Anharmonic zero-point energy of singlet HGeF

In dimensionless normal coordinates q ∈ ℝ³, without rotational and Coriolis terms, model singlet HGeF by H = Σωᵢ(pᵢ² + qᵢ²)/2 + V₃ + V₄ + 0.4Σqᵢ⁶, with pᵢ = −i∂ᵢ. In cm⁻¹, ω₁ = 1833 (Ge–H stretch), ω₂ = 758 (bend) and ω₃ = 646 (Ge–F stretch), and

V₃ = −185q₁³ + 99q₁q₂² − 46q₁q₂q₃ − 24q₂³ − 34q₃³,
V₄ = 25q₁⁴ − 60q₁²q₂² + 20q₁²q₂q₃ − 1.1q₁²q₃² + 4.6q₂⁴ + 1.8q₂²q₃² + 2.5q₃⁴.

These are the leading terms, rounded, of a fit to B3LYP/def2-TZVPP gradients, and the sextic wall is added by hand. Bound the lowest eigenvalue E. All claims are about this model, not about experiment.

Bounds, including any figure marked "at least", are rounded outwards (lower ones down, upper ones up), and the threshold for t is rounded up. Widths and percentages come from the printed numbers.

The wall is needed. Without it, the potential along q = t(1, 1, 0) is 1295.5t² − 110t³ − 30.4t⁴, negative beyond t = 4.97, so a wave packet moved out there has arbitrarily low energy.

The harmonic ground state has energy 1618.5, plus ¾(25 + 4.6 + 2.5) + ¼(−60 − 1.1 + 1.8) = 9.25 from V₄ and 2.25 from the wall. So E ≤ 1630. At second order, V₃'s mean slopes lower this by 228²/3666 + 36²/1516 + 51²/1292 = 17.05, and its three-quantum states by 6.12 (4.67 from q₁³). The result, 1606.83, is no bound.

For polynomials Wᵢ(q), ‖(∂ᵢ + Wᵢ)ψ‖² ≥ 0 says that pᵢ² ≥ ∂ᵢWᵢ − Wᵢ². So E ≥ L if the potential plus Σωᵢ(∂ᵢWᵢ − Wᵢ²)/2 − L is a sum of squares. A semidefinite program finds W and a Gram matrix of size 20, which are then made exact and checked. The slack is the distance from L to the best upper bound, 1607.96, relative to the 22.0 by which the harmonic state lies above that.

terms in Wᵢ | coefficients | L | slack | time
linear | 12 | 1107.6 | 2270% | 100 ms
linear, and qᵢ², qᵢ³ | 18 | 1509.7 | 447% | 100 ms
any quadratic (without qᵢ³) | 30 | 1302.9 | 1390% | 100 ms
cubic in qᵢ and one other mode | 48 | 1593.7 | 65% | 200 ms
any cubic | 60 | 1605.3 | 12% | 200 ms

Ritz's method gives E ≤ 1613.43 with up to 2 quanta (10 states), 1608.01 with up to 4 quanta (35 states) and 1607.96 with up to 6 quanta (84 states). Up to 14 quanta change none of these digits.

The last certificate's largest terms are

W₁ ≈ 0.996q₁ − 0.099q₁² − 0.086 + 0.025q₂² − 0.016q₁q₂²
W₂ ≈ 0.994q₂ + 0.068q₁q₂ − 0.039q₁²q₂ − 0.033 − 0.031q₂²
W₃ ≈ 1.002q₃ − 0.052q₃² − 0.051 − 0.018q₁q₂ + 0.01q₁²q₂

To first order, −185q₁³ calls for 3·(−185)/5499 = −0.10 as the coefficient of q₁² in W₁; the optimum has −0.099. The dual program is a relaxation: it minimizes the energy over moments of q that obey just these inequalities. The next table gives the fall in L when one Wᵢ alone is kept linear, and uncertified moments for linear W / cubic W / the best Ritz state.

mode | loss | ⟨q⟩ | ⟨q²⟩ | ⟨q⁴⟩
1 (1833) | 230 | 0.053 / 0.125 / 0.122 | 0.759 / 0.534 / 0.528 | 20.61 / 0.75 / 0.86
2 (758) | 17 | 0.082 / 0.048 / 0.048 | 0.899 / 0.510 / 0.508 | 22.66 / 0.79 / 0.77
3 (646) | 26 | −0.001 / 0.077 / 0.075 | 0.629 / 0.507 / 0.505 | 3.86 / 0.77 / 0.77

Of the first row's slack, the second row (one-mode terms) removes 80%, and the fourth (those and pairs of modes) 97%. For this model of singlet HGeF, 1605.3 ≤ E ≤ 1607.96, a width of 0.17% of E. The harmonic value 1618.5 is too high by at least 10, and the second-order one is not excluded. With the wall raised from 0.4, the same methods give [1608.8, 1612.9] (width 4.1) at 1.2 and [1618.9, 1628.4] (width 9.5) at 4.

Gaps and ratios use the printed bounds unless stated. Intermediate decimals and uncertified values are each rounded from full precision. The final lower bound is the row 'any cubic', and needs its whole certificate, not just the terms printed.